The Neumann gap of a decomino

· A · · ·
· B · · ·
C D E F G
H · I · ·
· · J · ·

With ∂ψ/∂n = 0 on the boundary of these 10 unit squares, the continuum −∇² has λ₁ = 0. Bound λ₂. Does the Payne–Weinberger bound for convex regions survive?

Bounds are rounded outwards (lower ones down, upper ones up). Widths and ratios come from the printed bounds.

Let m be the mean of ψ on a square. Over adjacent pairs, Σ(m − m′)² ≤ ∫|∇ψ|², and the variance within the squares is at most ∫|∇ψ|²/π². Adding the variances between and within them gives 1/λ₂ ≤ 1/a + 1/π², where a is the gap of the squares' graph Laplacian.

The graph is a tree. Join every pair of squares by its path. By Cauchy–Schwarz, 10/a is at most the largest total length of the paths through one link.

link | smaller side | sizes | each side's summed distances to it | total length
DE | ABCDH | 5, 5 | 6, 6 | 5×5 + 5×6 + 5×6 = 85
BD | AB | 2, 8 | 1, 14 | 2×8 + 8×1 + 2×14 = 52
CD | CH | 2, 8 | 1, 14 | 2×8 + 8×1 + 2×14 = 52
EF | FG | 2, 8 | 1, 14 | 2×8 + 8×1 + 2×14 = 52
EI | IJ | 2, 8 | 1, 14 | 2×8 + 8×1 + 2×14 = 52
AB | A | 1, 9 | 0, 22 | 9 + 22 = 31
CH | H | 1, 9 | 0, 22 | 9 + 22 = 31
FG | G | 1, 9 | 0, 22 | 9 + 22 = 31
IJ | J | 1, 9 | 0, 22 | 9 + 22 = 31

So a ≥ 2/17 and λ₂ ≥ 0.116. The Laplacian has the diagonal (1, 2, 2, 3, 3, 2, 1, 1, 2, 1). With 0.208 taken off it, the pivots are 0.792, 0.529, 1.79, 0.345, −0.107, 11.1, 0.702, 0.642, 1.27, 0.0048. Only E's is negative, so a > 0.208 and λ₂ ≥ 0.203. From above, try a bilinear ψ with these corner values:

  · −18 −18   ·   ·   ·
  · −15 −16   ·   ·   ·
−16 −12  −5  12  21  24
−17 −14   3  11  21  24
−18 −19  13  13   ·   ·
  ·   ·  15  15   ·   ·

Summed from A to J, ∫|∇ψ|² = (40 + 412 + 88 + 1018 + 1092 + 544 + 54 + 76 + 376 + 24)/6 = 1862/3, ∫ψ² = (10120 + 5374 + 7876 + 2248 + 1518 + 9778 + 18252 + 10438 + 3772 + 7068)/36 = 19111/9 and ∫ψ = 1/2. Without its mean, ψ gives λ₂ ≤ 0.293. On triangles of diameter h, Crouzeix–Raviart elements with Liu's correction, and conforming linear ones, give these lower and upper bounds:

h | edges | lower | upper | width/upper | time
1 | 71 | 0.226 | 0.302 | 25% | 8 ms
1/2 | 262 | 0.247 | 0.278 | 11% | 10 ms
1/4 | 1004 | 0.256 | 0.269 | 4.8% | 30 ms
1/8 | 3928 | 0.2597 | 0.2645 | 1.8% | 0.1 s (also bounding λ₃ to λ₆)

The farthest corners are 2 apart across and 5 in height. For a convex region, Payne and Weinberger would give λ₂ ≥ π²/29 = 0.340. Here that is false: it is 1.29 times the upper bound 0.2645, and the bilinear trial state already refutes it.